Boundary terms in a cluster bound for the Hubbard model on a chain with triangles and three sites per cell at n = 1

Spin-½ electrons move on an infinite one-dimensional lattice with sites A, B and C in each cell. Each cell's bonds, with the far end's cell offset in brackets, are of four types:
  α: A–B, B–A(1)
  β: A–C, C–A(1)
  γ: B–C
  δ: C–C(1)
Coordination numbers are 4 for A, 3 for B, and 5 for C.

  H = −Σ_bonds t T_ij + Σ_sites U d_i,

with T_ij = Σ_σ (c†_iσ c_jσ + h.c.), n_i = n_i↑ + n_i↓ and d_i = n_i↑ n_i↓. Here t = 1 and U = 6. There is n = 1 electron per site, and e is the ground-state energy per site.

Take the cluster A0 B0 C0 A1 B1 C1, with sites numbered 1 to 6 in that order. Sites are named by position, so B1 is site B of cell 1. Which equalities between the means of equivalent operators raise its lower bound on e most, once the weights of H's own terms are optimized?

Bounds are rounded outwards (lower ones down, upper ones up). Gaps and percentages come from the printed numbers.

Averaging a ground state over the lattice's symmetries keeps its energy and gives equivalent terms equal means. So if a cluster operator h has the same total coefficient, for each type of term, as one cell of H − μ Σ n_i, then 3e − 3μ = ⟨h⟩, which is at least the lowest level λ of h over all sectors of particle number and Sᶻ. Each bound has its own best μ, and a cluster's means refer to a mixture of the lowest states of h with the right density. The cluster has the bonds α 12 24 45, β 13 34 46, γ 23 56, δ 36. Equal weights give
  h = −(2/3)(T_12 + T_13 + T_24 + T_34 + T_45 + T_46) − 0.5(T_23 + T_56) − T_36 + 3(d_1 + d_2 + d_3 + d_4 + d_5 + d_6) − μ[0.5(n_1 + n_2 + n_3 + n_4 + n_5 + n_6)],
and e ≥ −0.8807 at μ ≈ 2.68. The largest sector has 400 states. Some of the means that should agree are (uncertified)
  d_1 0.075, d_4 0.094;
  d_2 0.093, d_5 0.063;
  T_12 1.216, T_24 0.625, T_45 1.175;
  T_13 0.563, T_34 0.248, T_46 0.346;
  T_23 0.140, T_56 0.160;
  n_1 0.970, n_4 0.989;
  n_3 1.012, n_6 1.034.
The optimized weights, at μ = 2.8, round to
  h = −0.37 T_12 − 1.04 T_24 − 0.59 T_45 − 0.22 T_13 − 0.9 T_34 − 0.88 T_46 − 0.61 T_23 − 0.39 T_56 − T_36 + 0.03 d_1 + 5.97 d_4 + 4.89 d_2 + 1.11 d_5 + 3.14 d_3 + 2.86 d_6 − 0.02 n_1 − 2.78 n_4 − 2.31 n_2 − 0.49 n_5 − 1.5 n_3 − 1.3 n_6.
With 0, 1, 2, … electrons the lowest levels are about 0.00, −4.52, −8.13, −9.71, −10.39, −10.65, −10.787, −10.67, −10.16, −8.54, −6.01, −3.03, 1.20. The proved minimum gives e ≥ [−10.7866 + 2.8 × 3]/3 ≥ −0.7956.

Upper bounds come from trial states. Uncorrelated sites, filled at random so as to minimize just the on-site terms, have energy 0. A Hartree–Fock state (local spins up to 0.44, a net spin of 0.02 per site) gives e ≤ −0.4775. Matrix-product states of bond dimension 16, 40 and 100 give e ≤ −0.5344, −0.5565 and −0.5605. A gap is the distance from a lower bound to −0.5605, relative to the energy 0.5605 gained over the uncorrelated sites.

If operators F and G are equivalent in the lattice, a multiple of F − G may be added to h, and the best one forces ⟨F⟩ = ⟨G⟩. We write S_i for the spin at i, X_ij = Σ_σ (c†_iσ c_jσ + h.c.) n_i,−σ, Y_ij = Σ_σ (c†_iσ c_jσ + h.c.)(n_i,−σ − n_j,−σ)², S_ij = ½ c†_i σ c_j + h.c. (σ being the Pauli matrices) and R_kij = c†_k↑ c†_k↓ (c_i↓ c_j↑ + c_j↓ c_i↑) + h.c. For the five types of operator whose means disagree most, among simple ones on up to three orbitals, imposing just the most violated relation gives
  X_46 − X_13, with mean 0.127: e ≥ −0.7850;
  S_5·S_46 − S_2·S_13, with mean 0.076: e ≥ −0.7927;
  S_4·S_13 − S_1·S_34, with mean 0.068: e ≥ −0.7863;
  S_1·S_23 − S_4·S_56, with mean 0.054: e ≥ −0.7942;
  X_31 − X_64, with mean 0.050: e ≥ −0.7936.
Each step below makes such trials and keeps the best, reoptimizing all coefficients. An arrow is a translation, and ~ another symmetry.
step | F | G | their sites | ⟨F⟩, ⟨G⟩ before | both after | lower bound | its rise as a share of the starting gap
1 | X_46 | X_13 | A1 C1 → A0 C0 | 0.241, 0.114 | 0.205 | −0.7850 | 4.5%
2 | X_23 | X_56 | B0 C0 → B1 C1 | 0.046, −0.010 | 0.025 | −0.7827 | 1.0%
3 | T_35 | T_26 | C0 B1 ~ B0 C1 | −0.272, −0.341 | −0.321 | −0.7814 | 0.6%
4 | n_1 S_2·S_4 | n_4 S_1·S_2 | A0 B0 A1 ~ A1 A0 B0 | −0.325, −0.386 | −0.357 | −0.7804 | 0.4%
5 | S_4·S_13 | S_1·S_34 | A1 A0 C0 ~ A0 C0 A1 | 0.003, −0.031 | −0.010 | −0.7771 | 1.4%
6 | X_32 | X_65 | C0 B0 → C1 B1 | 0.154, 0.115 | 0.144 | −0.7744 | 1.1%
7 | R_134 | R_413 | A0 C0 A1 ~ A1 A0 C0 | 0.017, −0.014 | −0.003 | −0.7732 | 0.5%
8 | S_1·S_23 | S_4·S_56 | A0 B0 C0 → A1 B1 C1 | −0.074, −0.106 | −0.092 | −0.7725 | 0.3%
9 | Y_26 | Y_35 | B0 C1 ~ C0 B1 | −0.166, −0.192 | −0.178 | −0.7716 | 0.4%
10 | R_213 | R_546 | B0 A0 C0 → B1 A1 C1 | 0.048, 0.028 | 0.040 | −0.7705 | 0.5%
11 | S_5·S_46 | S_2·S_34 | B1 A1 C1 ~ B0 C0 A1 | 0.016, −0.009 | 0.001 | −0.7698 | 0.3%
12 | X_26 | X_53 | B0 C1 ~ B1 C0 | −0.099, −0.125 | −0.111 | −0.7692 | 0.3%

At step 5 the largest mismatch, 0.040 between S_3·S_25 and S_6·S_25, would have gained 0.0007, against 0.0033 for the one kept.

Optimizing the weights of H's terms imposes 11 relations and gives −0.7956. Whole families, with P_ij = c†_i↑ c†_i↓ c_j↓ c_j↑ + h.c., add to that:
family | more relations | lower bound | share of that gap closed
+ S_k·S_ij | 19 | −0.7770 | 7.9%
+ X_ij | 15 | −0.7773 | 7.8%
+ n_i d_j | 15 | −0.7898 | 2.5%
+ R_kij | 19 | −0.7904 | 2.2%
+ d_k S_i·S_j | 19 | −0.7912 | 1.9%
+ n_k S_i·S_j | 19 | −0.7917 | 1.7%
+ d_k T_ij | 19 | −0.7924 | 1.4%
+ n_k T_ij | 19 | −0.7939 | 0.7%
+ Y_ij | 6 | −0.7944 | 0.5%
+ S_i·S_j | 6 | −0.7950 | 0.3%
+ P_ij | 6 | −0.7950 | 0.3%
+ n_i n_j | 6 | −0.7951 | 0.2%
+ n_k n_i n_j | 5 | −0.7952 | 0.2%
+ d_i d_j | 6 | −0.7953 | 0.1%
+ T_ij | 1 | −0.7954 | 0.1%
+ the families on up to two orbitals together | 61 | −0.7684 | 12%
The first eight families' largest mismatches at the optimized weights are S_5·S_46 0.045 against S_2·S_13 −0.031; X_46 0.241 against X_13 0.114; n_3 d_1 0.082 against n_6 d_4 0.074; R_412 0.011 against R_124 −0.023; d_1 S_2·S_4 −0.016 against d_4 S_1·S_2 −0.028; n_1 S_2·S_4 −0.348 against n_4 S_1·S_2 −0.376; d_1 T_23 −0.013 against d_4 T_23 −0.032; n_4 T_26 −0.370 against n_4 T_35 −0.398.
The last row took 7 s from a warm start, and the twelve chosen relations reach 97% of its gain over their starting point.

The gap 0.2079 of the best bound splits among the terms of H by the difference of their uncertified means:
term | coefficient per site | mean in the bound | in the best trial state | part of the gap
d_i on A | 2 | 0.08785 | 0.06954 | −0.0366
d_i on B | 2 | 0.09115 | 0.06072 | −0.0609
d_i on C | 2 | 0.11770 | 0.09357 | −0.0483
T_ij on α bonds | −2/3 | 0.94434 | 0.71451 | 0.1532
T_ij on β bonds | −2/3 | 0.31590 | 0.31904 | −0.0021
T_ij on γ bonds | −1/3 | 0.11985 | 0.26835 | −0.0495
T_ij on δ bonds | −1/3 | 1.44481 | 0.68930 | 0.2518
These approximate parts add up to 0.2076.

Result: −0.7684 ≤ e ≤ −0.5605, a gap of 37%. The lower bound comes from adding the families on up to two orbitals together, by a separate certificate that is not shown. The best mean-field energy found, −0.4775, is too high by 0.0830 to 0.2909.